Bazley's bounds for two particles on a sphere, with van der Waals repulsion

Two spin-½ fermions on the surface of a sphere in ℝ³ have H = −½(∇₁² + ∇₂²) + V, with V = 20/r⁶ along the chord r, for unit radius. E is the lowest level of symmetry ³P°, whose states are functions of r times z₁ − z₂.

Bounds are rounded outwards (lower ones down, upper ones up). Gaps come from the printed numbers.

Write the state as f(r) times the free state with orbital momenta 0 and 1. On f, H = 1 + K + V, and means ⟨…⟩ have the weight r³ on [0, 2]. Here Krᵏ = ¼k(k + 4) rᵏ − k(k + 2) rᵏ⁻², so Kr² = −8 + 3r². ⟨Krᵏ⟩ = 0 gives ⟨r²⟩ = 8/3, ⟨r⁴⟩ = 8, ⟨r⁶⟩ = 128/5, ⟨r⁸⟩ = 256/3 and ⟨r¹⁰⟩ = 2048/7.

K has eigenfunctions f₀ = 1 and f₁ = 1 − (3/8)r², at 0 and 3, and ⟨f₁²⟩ = ⟨1 − (3/4)r² + (9/64)r⁴⟩ = 1 − 2 + 9/8 = 1/8. If P projects on the first n, Schwarz's inequality gives Bazley's V ≥ P(PV⁻¹P)⁻¹P. K plus this smaller operator is an n × n matrix with all other levels untouched, so its levels are lower bounds. V⁻¹ = r⁶/20 needs
⟨f₀|r⁶|f₀⟩ = ⟨r⁶⟩ = 128/5
⟨f₀|r⁶|f₁⟩ = ⟨r⁶ − (3/8)r⁸⟩ = 128/5 − 32 = −32/5
⟨f₁|r⁶|f₁⟩ = ⟨r⁶ − (3/4)r⁸ + (9/64)r¹⁰⟩ = 128/5 − 64 + 288/7 = 96/35.
Normalized, V⁻¹ ≈ [[1.280, −0.9051], [−0.9051, 1.097]], which is inverted before rounding.
n = 1 gives the level 20/(128/5) ≈ 0.781 < 3, so E − 1 ≥ 0.781.
For n = 2, inverting and adding K gives [[1.8750, 1.5468], [1.5468, 5.1875]], with lowest eigenvalue 3.53125 − √(1.65625² + 1.5468²) ≈ 1.265 < 8, so E − 1 ≥ 1.265.

Against the weight's r³, ⟨r⁻⁶⟩ diverges, so first-order theory gives no upper bound. Here are the bounds on E − 1, with gaps relative to V's shift of this level, about 1.30.
n | lower | below the final upper bound
1 | 0.781 | 40%
2 | 1.265 | 2.4%
4 | 1.2873 | 0.71%
8 | 1.29634 | 0.013%
16 | 1.29651014 | 2.5×10⁻⁵%
32 | 1.29651046082 | 2.5×10⁻⁸%
Inner projections and Rayleigh–Ritz on 24 powers of r, odd ones included and the trial ones starting at r² (0.26 s), give 1.29651046056 ≤ E − 1 ≤ 1.29651046114. Altogether 2.29651046082 ≤ E ≤ 2.29651046114.